Free energy of the four-state Potts antiferromagnet on the kagome lattice

The infinite kagome lattice has sites A, B and C in each cell (x,y). The bonds are A–B, A–B(−1,0), A–C, A–C(0,−1), B–C, B–C(1,−1) and their translates, where a bare letter means cell 0. Each site has one of the colours a, b, c, d, and δᵢⱼ is 1 for equal colours and 0 otherwise. The Boltzmann weight has a factor (2/5)^δᵢⱼ for each bond. Z sums these weights on a box of N sites with free boundaries. Bound p = lim (ln Z)/N, which is −βf per site.

Bounds are rounded outwards (lower ones down, upper ones up). Gaps and percentages come from the printed numbers.

The best product state found is uniform. By Gibbs–Bogoliubov, p is at least any state's entropy plus its mean log weight, here ln 4 + (1/2) ln(2/5), so p ≥ 0.9281.

Order the sites by y, then x, then letter, and write the weight as a product of one factor W per site, which depends on that site and on a few earlier ones, its shield. Summing over the last site turns its W into a number R(shield), and so on backwards, so each site multiplies Z by between min R and max R. Moving a positive factor from some sites in one W to their translates in another leaves p unchanged, and can make R more even. Each site is numbered 0, and its shield 1, 2, … is the first k of its list.
A: B(−1,0), C(0,−1), C(1,−1), C(−1,0), C(2,−1), C(−2,0), C(3,−1)
B: A, C(1,−1), C(2,−1), C(−1,0), C(3,−1), C(−2,0), C(4,−1)
C: B, A, C(−1,0), C(2,−1), C(−2,0), C(1,−1), C(3,−1)
Shield states are listed up to permuting the colours.

With nothing moved, only the sites that interact with site 0 matter.
A: W = (2/5)^(δ₀₁ + δ₀₂), so R(aa) = 4/25 + 3 = 79/25, R(ab) = 2×2/5 + 2 = 14/5.
B: W = (2/5)^(δ₀₁ + δ₀₂), so R(aa) = 4/25 + 3 = 79/25, R(ab) = 2×2/5 + 2 = 14/5.
C: W = (2/5)^(δ₀₁ + δ₀₂), so R(aa) = 4/25 + 3 = 79/25, R(ab) = 2×2/5 + 2 = 14/5.
Hence 14/5 × 14/5 × 14/5 ≤ e^(3p) ≤ 79/25 × 79/25 × 79/25, and 1.029 ≤ p ≤ 1.151.

At k = 2, move factors from 1,2 of A to 0,2 of B and 1,2 of C to 0,1 of B.
A: W = (2/5)^(δ₀₁ + δ₀₂) · (8/9)^δ₁₂, so R(aa) = 32/225 + 3×8/9 = 632/225, R(ab) = 2×2/5 + 2 = 14/5.
B: W = (2/5)^(δ₀₁ + δ₀₂) · (9/8)^(δ₀₁ + δ₀₂), so R(aa) = 81/400 + 3 = 1281/400, R(ab) = 2×9/20 + 2 = 29/10.
C: W = (2/5)^(δ₀₁ + δ₀₂) · (8/9)^δ₁₂, so R(aa) = 32/225 + 3×8/9 = 632/225, R(ab) = 2×2/5 + 2 = 14/5.
Hence 14/5 × 29/10 × 14/5 ≤ e^(3p) ≤ 632/225 × 1281/400 × 632/225, and 1.041 ≤ p ≤ 1.077.

At k = 3, move factors from 1,2 of A to 0,2 of B; 1,3 of A to 0,3 of B; 2,3 of A to 3,0 of C; 1,2 of B to 0,3 of A and 1,2 of C to 0,1 of B.
A: W = (2/5)^(δ₀₁ + δ₀₂) · (23/26)^δ₁₂ · (61/60)^(δ₁₃ + δ₂₃) · (32/29)^δ₀₃, so R(aaa) = 0.16143 + 3×0.91435 ≈ 2.9045, R(aab) = 0.14154 + 0.97613 + 2×0.88462 ≈ 2.8869, R(aba) = R(abb) = 0.448736 + 0.406667 + 2×1.016667 ≈ 2.8887, R(abc) = 2×0.4000 + 1.1034 + 1 = 2.9034.
B: W = (2/5)^(δ₀₁ + δ₀₂) · (26/23)^(δ₀₁ + δ₀₂) · (60/61)^δ₀₃ · (29/32)^δ₁₂, so R(aaa) = 0.18226 + 3×0.90625 ≈ 2.9010, R(aab) = 0.18529 + 0.89139 + 2×0.90625 ≈ 2.8892, R(aba) = R(abb) = 0.44476 + 0.45217 + 2 ≈ 2.8969, R(abc) = 2×0.4522 + 0.9836 + 1 = 2.8880.
C: W = (2/5)^(δ₀₁ + δ₀₂) · (60/61)^δ₀₃ · (23/26)^δ₁₂, so R(aaa) = 0.13922 + 3×0.88462 ≈ 2.7931, R(aab) = 0.14154 + 0.87011 + 2×0.88462 ≈ 2.7809, R(aba) = R(abb) = 0.3934 + 0.4000 + 2 = 2.7934, R(abc) = 2×0.4000 + 0.9836 + 1 = 2.7836.
Hence, rounding outwards, 2.8868 × 2.8879 × 2.7808 ≤ e^(3p) ≤ 2.9045 × 2.9011 × 2.7935, and 1.0478 ≤ p ≤ 1.0529.

Next, arbitrary moved factors are optimized for each side separately, the lower one by a local search. The upper bound is then the Markov entropy decomposition, which replaces the entropy per site by that of a site given its shield. Gaps are relative to Δ = p − 0.9281, the gain over uniformly random states, which is 0.122 at the midpoint of the best bounds.
k | shield states | p ≥ | p ≤ | gap/Δ | time
2 | 6 | 1.041 | 1.075 | 28% | 0.08 s
3 | 15 | 1.0493 | 1.0515 | 1.8% | 0.1 s
4 | 45 | 1.0498 | 1.0510 | 0.98% | 0.1 s
5 | 153 | 1.05004 | 1.05028 | 0.20% | 0.2 s
6 | 561 | 1.050175 | 1.050213 | 0.031% | 0.5 s
7 | 2,145 | 1.0501861 | 1.0501918 | 0.0047% | 3 s

Adding C(1,−1) for A, C(2,−1) for B and C(−1,0) for C at k = 3 divides the gap by 15, while adding C(−1,0) for A, C(−1,0) for B and C(2,−1) for C at k = 4 removes 45% of it. The Bethe approximation, 1.0613, lies 9.1% of Δ above the best upper bound. At k = 6, the upper bound is 1.151 with nothing moved, no better with one-site factors, 1.050912 with pairs, 1.050220 with triples and 1.050213 with four-site factors, as with all factors.

The local distribution that attains the k = 7 upper bound has, uncertified, ⟨δᵢⱼ⟩ = 0.131, against 0.250 in the product state. With the weight (2/5)^(δᵢⱼ) changed to w^(δᵢⱼ), w = 80/201 gives p ≤ 1.0488899 and w = 201/500 gives p ≤ 1.0514984. As p is convex in ln w, with slope 2⟨δᵢⱼ⟩, chords to p ≥ 1.0501861 prove 0.1299 ≤ ⟨δᵢⱼ⟩ ≤ 0.1316, averaged over bonds. For the entropy s = p − 2⟨δᵢⱼ⟩ ln(2/5) that means 1.2882 ≤ s ≤ 1.2914, out of ln 4 = 1.386.